5-state Potts model on the pyrochlore lattice, with J₁, J₂ and J₃

The infinite pyrochlore lattice has sites (0,0,0), (1,1,0), (1,0,1), (0,1,1), repeated with periods (2,2,0), (2,0,2) and (0,2,2), with metric R² = x² + y² + z². Each site has one of 5 colours s, and H = Σ J δ(sᵢ, sⱼ), counting each pair once, with couplings labelled by symmetry class.

class | R² | example | pairs per site
1 | 2 | (0,0,0) to (1,1,0) | 3
2 | 6 | (0,0,0) to (2,−1,1) | 6
3 | 8 | (0,0,0) to (−2,2,0), no site at its midpoint | 3

Bound the ground-state energy per site, E₀, for (J₁, J₂, J₃) = (−3, 3, −2), (3, −2, −1) and (5, 4, 2).

With spatial averages P = ⟨δ(sᵢ, sⱼ)⟩, the energy per site is E = 3J₁P₁ + 6J₂P₂ + 3J₃P₃. An inequality that holds in every state of a small cluster can be averaged over all the cluster's symmetry images. That makes it a linear constraint on these moments in any configuration, periodic or not. Below, a, b, c, … are the values on a cluster's sites, in order, and brackets give the classes of their pairs. Each step adds a constraint that the last optimum violates, and minimizes E again. The steps were picked from a wider search, with the final certificate known.

For (−3, 3, −2), E = −9P₁ + 18P₂ − 6P₃. Term by term, E ≥ −15 at the moments (P₁, P₂, P₃) = (1, 0, 1).
On the right triangle a (2,−2,0), b (0,0,0), c (1,0,1) [bc in class 1; ac in 2; ab in 3], weights 1, −1, 1 give ⟨Σ N²⟩ = 3 − 2P₁ + 2P₂ − 2P₃ ≥ 1, or L₁ = 1 − P₁ + P₂ − P₃ ≥ 0. Here N is the total weight of the sites of one colour, and 5 integers with a given sum have the least Σ N² when as equal as possible. It was −1 at the last optimum; now linear programming gives E ≥ −9 at (1, 0, 0).
On the triangle a (−1,−1,0), b (0,0,0), c (1,0,1) [ab, bc in 1; ac in 2], weights 1, −1, 1 give ⟨Σ N²⟩ = 3 − 4P₁ + 2P₂ ≥ 1, or L₂ = 1 − 2P₁ + P₂ ≥ 0. It was −1; now E ≥ −15/2 at (1/2, 0, 1/2).
On a (−1,0,−1), b (0,0,0), c (−2,2,0), d (0,1,1) [ab, bd in 1; ac, ad, cd in 2; bc in 3], weights 1, −1, 1, 1 give ⟨Σ N²⟩ = 4 − 4P₁ + 6P₂ − 2P₃ ≥ 1+1, or L₃ = 1 − 2P₁ + 3P₂ − P₃ ≥ 0. It was −1/2; now E ≥ −6 at (0, 0, 1).
The certificate is E + 6 = 3L₁ + 3L₃ + 6P₂, in which no term is negative. From above, a search of periodic cells suggests colour 1 at (0,1,1); colour 2 at (1,1,0); colour 3 at (1,0,1); otherwise colour 4, with periods (2,2,0), (2,0,2), (0,2,2) (4-site cell). Per cell 0 of 12, 0 of 24 and 12 of 12 pairs are alike, which matches the optimum, so E₀ = −6.
Relative to the ordering energy (a uniformly random configuration’s energy minus this one’s), 3/5 + 6 = 33/5, the gap went 136%, 45%, 23%, 0, and dropping one constraint reopens it to 23% (L₃). Dropping just L₁ costs nothing. For general couplings the multipliers are 3J₁ − 6J₃ on L₁, 3J₃ − 3J₁ on L₃ and 6J₁ + 6J₂ − 3J₃ on P₂. Varying J₃ alone, the proof holds for −3 ≤ J₃ ≤ −3/2. Above −3/2 the structure is beaten by colour 1 at (0,0,0), (1,1,0), (1,0,1), (0,1,1); colour 2 at (2,2,0), (3,3,0), (3,2,1), (2,3,1); colour 3 at (2,0,2), (3,1,2), (3,0,3), (2,1,3); otherwise colour 4, with periods (4,0,0), (0,4,0), (0,0,4) (16-site cell), with moments (1/2, 0, 0).

For (3, −2, −1), E = 9P₁ − 12P₂ − 3P₃. With L₁ to L₃, E ≥ −15 at (0, 1, 1).
On (0,0,0), (1,1,0), (2,−1,1) [ab in 1; ac, bc in 2], weights 1, 1, −1 give ⟨Σ N²⟩ = 3 + 2P₁ − 4P₂ ≥ 1, or L₄ = 1 + P₁ − 2P₂ ≥ 0. It was −1; now E ≥ −9 at (0, 1/2, 1).
On the sites of L₁, weights −1, 1, 1 give ⟨Σ N²⟩ = 3 + 2P₁ − 2P₂ − 2P₃ ≥ 1, or L₅ = 1 + P₁ − P₂ − P₃ ≥ 0. It was −1/2; now E ≥ −15/2 at (0, 1/2, 1/2).
On a (0,−1,−1), b (3,0,−1), c (3,−1,0), d (0,0,0), e (1,1,0), f (1,0,1) [ad, bc, de, df, ef in 1; ae, af, be, cf in 2; bf, ce in 3; ab, ac, bd, cd in a further class 4, with R² = 10], weights −1, −1, −1, 1, 2, 2 give ⟨Σ N²⟩ = 12 + 16P₁ − 16P₂ − 8P₃ ≥ 1+1, or L₆ = 5 + 8P₁ − 8P₂ − 4P₃ ≥ 0. It was −1; now E ≥ −27/4 at (0, 1/2, 1/4).
On a (3,0,−1), b (0,0,0), c (1,1,0), d (2,2,0) [bc, cd in 1; ac, ad in 2; bd in a further class 3′, with R² = 8; ab in 4], weights −1, 1, 1, 1 give ⟨Σ N²⟩ = 4 + 4P₁ − 4P₂ + 2P₃′ − 2P₄ ≥ 1+1, or 1 + 2P₁ − 2P₂ + P₃′ − P₄ ≥ 0. On a (2,1,−1), b (0,0,0), c (2,2,0), d (1,0,1), e (0,1,1) [ac, bd, be, de in 1; ab, ad, cd, ce in 2; ae, bc in 3′], weights −1, 1, −1, 1, 1 give ⟨Σ N²⟩ = 5 + 8P₁ − 8P₂ − 4P₃′ ≥ 1, or 1 + 2P₁ − 2P₂ − P₃′ ≥ 0. On a (4,0,0), b (1,1,0), c (1,0,1), d (3,2,1), e (3,1,2) [bc, de in 1; ad, ae, bd, ce in 2; be, cd in 3; ab, ac in 4], weights 1, 1, 1, −1, −1 give ⟨Σ N²⟩ = 5 + 4P₁ − 8P₂ − 4P₃ + 4P₄ ≥ 1, or 1 + P₁ − 2P₂ − P₃ + P₄ ≥ 0. Adding these three cancels P₃′ and P₄ and leaves L₇ = 3 + 5P₁ − 6P₂ − P₃ ≥ 0. It was −1/4, but (1/4, 5/8, 1/2) still reaches −27/4.
On a (1,1,0), b (2,2,0), c (1,0,1), d (0,1,1), e (3,2,1), f (2,0,2), g (0,2,2), k (1,2,3) [ab, ac, ad, be, cd, cf, dg, gk in 1; ae, af, ag, bc, bd, cg, df, dk, ef, fk in 2; bf, bg, ce, ck, ek, fg in 3; ak, bk, de, eg in 4], weights 1, −1, 2, 1, −1, 1, −1, −1 give ⟨Σ N²⟩ = 11 + 14P₁ − 16P₂ − 8P₃ ≥ 1, or L₈ = 5 + 7P₁ − 8P₂ − 4P₃ ≥ 0. It was −1/4; now E ≥ −33/5 at (1/5, 3/5, 2/5).
The certificate is E + 33/5 = (9/5)L₄ + (3/5)L₇ + (3/5)L₈. Take colour 1 at (0,0,−4), (1,0,−3), (−1,1,−2), (3,1,−2), (1,−2,−1), (3,0,−1), (−2,1,−1), (1,2,−1), (0,3,−1), (4,3,−1), (−1,4,−1), (1,−3,0), (−1,−1,0), (0,0,0), (4,0,0), (−2,2,0), (2,2,0), (3,3,0), (1,5,0), (0,−3,1), (−1,−2,1), (3,−2,1), (2,−1,1), (−3,0,1), (−4,1,1), (0,1,1), (4,1,1), (−1,2,1), (1,4,1), (1,−1,2), (−2,0,2), (3,1,2), (−4,2,2), (−3,3,2), (2,4,2), (−1,5,2), (1,−2,3), (4,−1,3), (3,0,3), (−2,1,3), (1,2,3), (5,2,3), (0,3,3), (4,3,3), (2,5,3), (2,−2,4), (−1,−1,4), (0,0,4), (2,2,4), (3,3,4), (0,4,4), (2,−1,5), (0,1,5), (−1,2,5); otherwise colour 2, with periods (6,6,0), (6,0,6), (0,6,6) (108-site cell). Per cell 108 of 324, 424 of 648 and 148 of 324 pairs are alike, and the moments are (1/3, 53/81, 37/81), so −33/5 ≤ E₀ ≤ −56/9. The gap, (9/5)·(2/81) + (3/5)·(23/81) + (3/5)·(22/81) = 17/45, comes from L₄ = 2/81, L₇ = 23/81 and L₈ = 22/81. The search did not close it.
Relative to the ordering energy, −6/5 + 56/9 = 226/45, the gap went 175%, 55%, 25%, 11%, 11%, 7.5%, and dropping one constraint widens it to 19% (L₄), 11% (L₇) or 11% (L₈). The simpler choice of colour 1 at (0,0,0), (3,2,1), (1,3,2), (2,1,3); colour 2 at (1,1,0), (2,3,1), (0,2,2), (3,0,3); colour 3 at (3,3,0), (0,1,1), (2,0,2), (1,2,3); otherwise colour 4, with periods (4,0,0), (0,4,0), (0,0,4) (16-site cell) has moments (0, 1/2, 0), so the certificate's nonzero term is L₈ = 1, and it lies (3/5)·1 = 3/5 above the lower bound.

For (5, 4, 2), E = 15P₁ + 24P₂ + 6P₃. With L₁ to L₈, E ≥ 0 at (0, 0, 0).
On a (1,1,0), b (2,2,0), c (1,0,1), d (0,1,1), e (2,0,2), f (0,2,2) [ab, ac, ad, cd, ce, df in 1; ae, af, bc, bd, cf, de in 2; be, bf, ef in 3], unit weights give ⟨Σ N²⟩ = 6 + 12P₁ + 12P₂ + 6P₃ ≥ 4+1+1+1+1, or L₉ = −1 + 6P₁ + 6P₂ + 3P₃ ≥ 0. It was −1; now E ≥ 2 at (0, 0, 1/3).
On the tetrahedron a (4,0,0), b (1,1,0), c (2,2,0), d (1,0,1) [bc, bd in 1; cd in 2; ac in 3; ab, ad in 4], weights −1, 1, 1, 1 give ⟨Σ N²⟩ = 4 + 4P₁ + 2P₂ − 2P₃ − 4P₄ ≥ 1+1, or 1 + 2P₁ + P₂ − P₃ − 2P₄ ≥ 0. On a (1,1,0), b (2,2,0), c (1,0,1), d (0,1,1), e (3,2,1), f (2,0,2), g (3,1,2) [ab, ac, ad, be, cd, cf, eg, fg in 1; ae, af, bc, bd, bg, cg, df, ef in 2; ag, bf, ce in 3; de, dg in 4], unit weights give ⟨Σ N²⟩ = 7 + 16P₁ + 16P₂ + 6P₃ + 4P₄ ≥ 4+4+1+1+1, or −2 + 8P₁ + 8P₂ + 3P₃ + 2P₄ ≥ 0. Adding these two cancels P₄ and leaves L₁₀ = −1 + 10P₁ + 9P₂ + 2P₃ ≥ 0. It was −1/3; now E ≥ 13/6 at (1/18, 0, 2/9).
The certificate is E − 13/6 = (5/3)L₉ + (1/2)L₁₀ + (19/2)P₂. Take colour 1 at (0,0,0), (2,2,0), (−1,3,0), (1,5,0), (1,−2,3), (−1,0,3), (2,1,3), (0,3,3); colour 2 at (1,−1,−2), (3,1,−2), (0,2,−2), (2,−1,1), (0,1,1), (3,2,1), (1,4,1), (0,0,4); colour 3 at (1,1,0), (−2,2,0), (3,3,0), (0,4,0), (0,−1,3), (3,0,3), (−2,1,3), (1,2,3); colour 4 at (0,−2,−2), (2,0,−2), (1,3,−2), (1,0,1), (−1,2,1), (2,3,1), (0,5,1), (1,1,4); otherwise colour 5, with periods (4,4,0), (4,−4,0), (2,0,6) (48-site cell). Per cell 16 of 144, 0 of 288 and 16 of 144 pairs are alike, and the moments are (1/9, 0, 1/9), so 13/6 ≤ E₀ ≤ 7/3. The gap, (1/2)·(1/3) = 1/6, comes from L₁₀ = 1/3. The search did not close it.
Relative to the ordering energy, 9 − 7/3 = 20/3, the gap went 35%, 5.0%, 2.5%, and dropping one constraint widens it to 13% (L₉) or 5.0% (L₁₀). The simpler choice of colour 1 at (1,1,0), (1,5,0), (0,−1,3), (1,2,3); colour 2 at (0,3,−1), (−1,1,2), (1,3,2), (1,0,5); colour 3 at (0,0,0), (0,4,0), (−1,0,3), (0,3,3); colour 4 at (1,2,−1), (−2,0,2), (0,2,2), (0,1,5); otherwise colour 5, with periods (2,−2,0), (4,4,0), (2,0,6) (24-site cell) has moments (1/9, 0, 2/9), so the certificate's nonzero terms are L₉ = 1/3 and L₁₀ = 5/9, and it lies (5/3)·(1/3) + (1/2)·(5/9) = 5/6 above the lower bound.

The searches whose results were kept took 7 s.